From density inequalities to an energy bound: Po²⁺

The polonium ion Po²⁺ has 82 electrons and a fixed nucleus, with H = Σᵢ(−½∇ᵢ² − 84/rᵢ) + W (continuum, nonrelativistic, atomic units), where W sums 1/rᵢⱼ over 3321 pairs. A state with density ρ has kinetic energy T ≥ K∫ρ^(5/3) with K = 2.235 (Lieb–Thirring, with Frank, Hundertmark, Jex and Nam's constant), and ⟨W⟩ ≥ D(ρ) − C∫ρ^(4/3) with C = 1.68 (Lieb–Oxford), where D is the Hartree energy. Use them to bound Po²⁺'s lowest energy E.

Bounds are rounded outwards (lower ones down, upper ones up). Gaps and percentages come from the printed numbers.

The Hartree–Fock determinant [Xe] 4f¹⁴ 5d¹⁰ 6s² 6p² ³P gives E ≤ −20675. It has T = 20676 against K∫ρ^(5/3) = 15366, and a repulsion 373 below its Hartree energy against the allowance C∫ρ^(4/3) = 816 (ρ spherically averaged). So Lieb–Thirring gives away 5310, or 26% of T, and Lieb–Oxford 443.

Without W, Lieb–Thirring gives E ≥ −1.471 × 84² × 82^(1/3) ≥ −45094, where the exact shells give −84²(2/2 + 8/8 + 18/18 + 32/32 + 22/50) ≥ −31329. To keep W, use D(ρ) ≥ ∫Vρ − D(σ), which drops D(ρ − σ) ≥ 0. Here σ is a sum of Gaussians of charges q and radii a, with the potential V = Σq erf(r/a)/r. Then E ≥ 82μ − D(σ) + ∫min[Kρ^(5/3) − Cρ^(4/3) − (84/r − V + μ)ρ], minimized over ρ at each point. With (q, a) = (2.2, 0.011), (12.5, 0.055), (31.6, 0.18), (34.2, 0.57) and μ = −2.1, E ≥ −31592. That is still 263 below the bare shells.

Instead, apply Lieb–Thirring only to a share ε of T, just to tame the concave term, and keep the rest exact. As f(ρ) = εKρ^(5/3) − Cρ^(4/3) ≥ −C²ρ/(4εK), that costs about εT + 82C²/(4εK) = 20676ε + 25.9/ε, which suggests ε ≈ 0.035. The full bound is best at ε = 0.034, which leaves 82 electrons in h = −0.483∇² − 84/r + V − C²/(0.136K), a shift of about 9.29. Then (q, a) = (1.2, 0.01), (5.2, 0.04), (15.4, 0.11), (35.5, 0.32), (23.7, 0.99) gives D(σ) ≤ 8234.11 (the unrounded sum of self-energies near 57.4, 270, 860, 1571, 226 and cross terms near 171, 189, 150, 32.4, 772, 646, 140, 1823, 413, 912) and, per electron, the lower bounds 1s² −3139.72, 2s² −535.34, 2p⁶ −515.31, 3s² −134.89, 3p⁶ −125.50, 3d¹⁰ −108.03, 4s² −37.30, 4p⁶ −33.23, 4d¹⁰ −25.73, 4f¹⁴ −15.65, 5s² −14.34, 5p⁶ −12.95, 5d¹⁰ −10.72, 6s² −10.21, 6p² −9.99, so E ≥ −13549.42 − 8234.11 ≥ −21784.

A better line under f is a tangent to its convex envelope g, taken at the local value of σ: f(ρ) ≥ g(σ) + g′(σ)(ρ − σ). For ε = 0.051, g = f above ρ = (C/(2εK))³ = 400, where the determinant has about 21 electrons. Now h = −0.4745∇² − 84/r + V + g′(σ), with (q, a) = (0.16, 0.0053), (1.2, 0.012), (5.3, 0.043), (15.1, 0.11), (36, 0.32), (23, 0.98). The tables give its terms at a few radii (adding V's parts as rounded), and then its filled levels beside the unscreened ones.

r | σ | V | g′(σ)
0.01 | 81300 | 16 + 91 + 137 + 154 + 127 + 26 = 551 | 259
0.03 | 9690 | 5 + 40 + 119 + 151 + 127 + 26 = 468 | 38.6
0.1 | 1130 | 2 + 12 + 53 + 121 + 123 + 26 = 337 | −2.72
0.3 | 87.1 | 0.5 + 4.0 + 17.7 + 50.3 + 97.8 + 25.7 = 196.0 | −6.19
1 | 1.56 | 0.2 + 1.2 + 5.3 + 15.1 + 36.0 + 19.6 = 77.4 | −6.19
3 | under 0.001 | 0.05 + 0.40 + 1.77 + 5.03 + 12.00 + 7.67 = 26.92 | −6.19

subshell | electrons | −84²/(1.898n²) | determinant's orbital energy | level ≥
1s | 2 | −3718 | −3077 | −3011.11
2s | 2 | −929 | −528 | −518.79
2p | 6 | −929 | −508 | −501.87
3s | 2 | −413 | −130 | −130.48
3p | 6 | −413 | −121 | −122.17
3d | 10 | −413 | −104 | −106.13
4s | 2 | −232 | −31.7 | −33.99
4p | 6 | −232 | −27.4 | −30.19
4d | 10 | −232 | −19.6 | −23.00
4f | 14 | −232 | −8.94 | −13.17
5s | 2 | −149 | −6.62 | −11.32
5p | 6 | −149 | −5.05 | −10.00
5d | 10 | −149 | −2.41 | −7.81
6s | 2 | −103 | −1.22 | −7.22
6p | 2 | −103 | −0.933 | −6.99

With D(σ) ≤ 8273.86 (the unrounded sum of self-energies near 1.93, 47.9, 261, 827, 1616, 215 and cross terms near 16.5, 22.1, 24.8, 20.3, 4.24, 161, 185, 152, 31.8, 765, 667, 140, 1813, 397, 906) and ∫[σg′(σ) − g(σ)] ≤ 309.11, E ≥ −12978.96 − 8273.86 − 309.11 ≥ −21562. Other shares, with σ refitted, give:

ε | constant shift: E ≥ | tangent: E ≥ | gain
0.01 | −23102 | −23098 | 4
0.03 | −21799 | −21682 | 117
0.1 | −22823 | −21728 | 1095
0.2 | −25514 | −22295 | 3219

Evaluating each step in the determinant splits the gap (uncertified):

step | constant, ε = 0.034 | tangent, ε = 0.051
Lieb–Oxford | 443 | 443
Lieb–Thirring on εT | 181 | 271
replacing f by a line | 468 | 160
D(ρ − σ) | 2 | 2
the rest (orbital relaxation, mesh and rounding) | 15 | 11

The pointwise, constant and tangent bounds miss the determinant by 53%, 5.4% and 4.3% of its energy. In the last, Lieb–Oxford causes 50% of the gap. The bound −21562 closes 92% of the bare shells' gap. Onsager's smearing, which needs no share of T, gives the best bound, E ≥ −21036. The pointwise, constant and tangent bounds took 0.6, 2 and 9 seconds, but the constant one started from the σ of Onsager's bound, which took 7.